One electron on the bare nuclei of C₂HNO₂ (SMILES C#C[N+](=O)[O-])

The 6 nuclei of C₂HNO₂ are fixed by this idealized Z-matrix, in bohr and degrees:
C1
C2 C1 2.25
N3 C2 2.8 C1 180
O4 N3 2.35 C2 116
O5 N3 2.35 C2 116 O4 180
H6 C1 2 C2 180
One nonrelativistic electron in ℝ³ has H = −½Δ − Σ Zᵢ/rᵢ in atomic units. We enclose the deepest levels of this ion, C₂HNO₂³⁵⁺.

Bounds are rounded outwards (lower ones down, upper ones up). Percentages come from the printed numbers.

Near a nucleus Z, the other 5 attract by Φ + U₁ + U₂ + …, where the multipole Uₗ has the angular mean square (Mₗrˡ)²/(2l+1), so M₁ is the field. Its 1s level should be near e = −Z²/2 − Φ. Distances are shown rounded, but all sums use them unrounded.
C1: Φ = 6/2.25 + 7/5.05 + 2×8/6.44 + 1/2 ≈ 7.039, so e ≈ −25.039. The fields, 1.2 from C2, 0.27 from N3, 0.25 from H6, 0.19 from O4 and 1 more, combine to M₁ = 1.57; M₂ = 0.756 and M₃ = 0.189.
C2: Φ = 6/2.25 + 7/2.8 + 2×8/4.37 + 1/4.25 ≈ 9.060, so e ≈ −27.060. The fields, 1.2 from C1, 0.89 from N3, 0.42 from O4, 0.42 from O5 and 1 more, combine to M₁ = 0.385; M₂ = 0.984 and M₃ = 0.109.
N3: Φ = 6/5.05 + 6/2.8 + 2×8/2.35 + 1/7.05 ≈ 10.281, so e ≈ −34.781. The fields, 1.4 from O4, 1.4 from O5, 0.77 from C2, 0.24 from C1 and 1 more, combine to M₁ = 0.249; M₂ = 0.865 and M₃ = 0.496.
O4 and O5: Φ = 6/6.44 + 6/4.37 + 7/2.35 + 8/4.22 + 1/8.35 ≈ 7.296, so e ≈ −39.296. The fields at O4, 1.3 from N3, 0.45 from O5, 0.31 from C2, 0.14 from C1 and 1 more, combine to M₁ = 2.04; M₂ = 0.659 and M₃ = 0.244.

Cutting space into disjoint balls and their exterior, with Neumann conditions, lowers every level. For a nucleus alone in a ball of radius d, the slopes of hydrogen's regular s and p solutions at Zd give floors, in units of Z²: O (d = 1) has its first two levels above −0.501×64 and −0.159×64; N (d = 0.8) has its first two levels above −0.503×49 and −0.181×49; C (d = 0.9) has its first two levels above −0.504×36 and −0.183×36; H (d = 0.6) has no level under −2.557. In N3's ball the others attract by at most Σ Z/(distance − 0.8) ≈ 6/4.25 + 6/2 + 2×8/1.55 + 1/6.25, which rounds up to 14.9. The exterior's potential is harmonic, so it is lowest on some ball's surface. For each ball, here are that attraction, the floors under its first two levels, and the floor under the potential on its surface.
ball | others | first | second | surface
C1 | 10.0 | −28.2 | −16.6 | −16.7
C2 | 13.1 | −31.3 | −19.7 | −19.8
N3 | 14.9 | −39.6 | −23.8 | −23.7
O4, O5 | 10.7 | −42.8 | −20.9 | −18.7
H6 | 9.1 | −11.7 | – | −10.8
So at most 5 levels lie under ρ = −23.8, set by N3's second level, and the ground energy is at least −42.8, against −648 for the united atom.

With that count, Temple's lower bound lies about σ²/(−23.8 − e) under the energy of a trial function with variance σ². A plain 1s has σ² ≈ M₁²/Z² + 9M₂²/2Z⁴ + 45M₃²/Z⁶. The factor 1 + Σ Uₗ(1/(lZ²) + r/((l+1)Z)), over l ≤ L, cancels those multipoles and gains about 9M₁²/4Z⁴ + 15M₂²/2Z⁶ + 525M₃²/8Z⁸.
C1: σ² ≈ 1.57²/36 + 0.756²/288 + 0.189²/1037 ≈ 0.070, and with every remainder bounded it is at most 0.072, costing 0.072/1.24 = 0.058. Polarizing gains 0.0043 + 9.2×10⁻⁵ + 1.4×10⁻⁶, and leaves σ² ≤ 0.0031, 0.00033, 0.00025 for L = 1, 2, 3.
C2: σ² ≈ 0.385²/36 + 0.984²/288 + 0.109²/1037 ≈ 0.0075, and with every remainder bounded it is at most 0.0077, costing 0.0077/3.26 = 0.0024. Polarizing gains 0.00026 + 0.00016 + 4.6×10⁻⁷, and leaves σ² ≤ 0.0036, 3.9×10⁻⁵, 3.3×10⁻⁵ for L = 1, 2, 3.
N3: σ² ≈ 0.249²/49 + 0.865²/534 + 0.496²/2614 ≈ 0.0028, and with every remainder bounded it is at most 0.0029, costing 0.0029/11.0 = 0.00026. Polarizing gains 5.8×10⁻⁵ + 4.8×10⁻⁵ + 2.8×10⁻⁶, and leaves σ² ≤ 0.0016, 0.00012, 5.9×10⁻⁶ for L = 1, 2, 3.
O4 and O5: σ² ≈ 2.04²/64 + 0.659²/910 + 0.244²/5825 ≈ 0.066, and with every remainder bounded it is at most 0.066, costing 0.066/15.5 = 0.0043. Polarizing gains 0.0023 + 1.2×10⁻⁵ + 2.3×10⁻⁷, and leaves σ² ≤ 0.00072, 5.9×10⁻⁵, 4.4×10⁻⁵ for L = 1, 2, 3.

Lehmann's method treats the 5 functions together: if (H−λ)(H−ρ) is negative on the span of m of them, m levels lie between λ and ρ. Terms between sites are bounded by Cauchy–Schwarz. This and Ritz's upper bounds take 0.5 s of interval arithmetic. The table has each level's enclosure without polarization, its widths before rounding as L grows, and the best enclosure.
level | near | L=0 | widths at L=1, 2, 3 | best | width/Φ
1 | O4/O5 | [−39.3005, −39.2961] | 5×10⁻⁵, 3×10⁻⁶, 2×10⁻⁶ | [−39.298491, −39.298487] | 5×10⁻⁵%
2 | O4/O5 | [−39.3005, −39.2961] | 5×10⁻⁵, 3×10⁻⁶, 2×10⁻⁶ | [−39.298491, −39.298487] | 5×10⁻⁵%
3 | N3 | [−34.78159, −34.78133] | 0.0001, 1×10⁻⁵, 6×10⁻⁷ | [−34.7814401, −34.7814394] | 7×10⁻⁶%
4 | C2 | [−27.0624, −27.0599] | 0.001, 1×10⁻⁵, 1×10⁻⁵ | [−27.06041, −27.06039] | 0.0002%
5 | C1 | [−25.097, −25.038] | 0.002, 0.0003, 0.0002 | [−25.0433, −25.0430] | 0.004%

O4 and O5, 4.22 apart, have an element of H − e of at most 3×10⁻⁸ between their functions. Levels 1 and 2 aren't resolved, and differ by at most 4.0×10⁻⁶. The C levels spread over at least 2.01, from C2 up to C1. To more digits C1's e is in [−25.0385922, −25.0385921], so level 5 lies between 0.00440 and 0.00471 below it. The balls' −42.8 was 8.9% too low.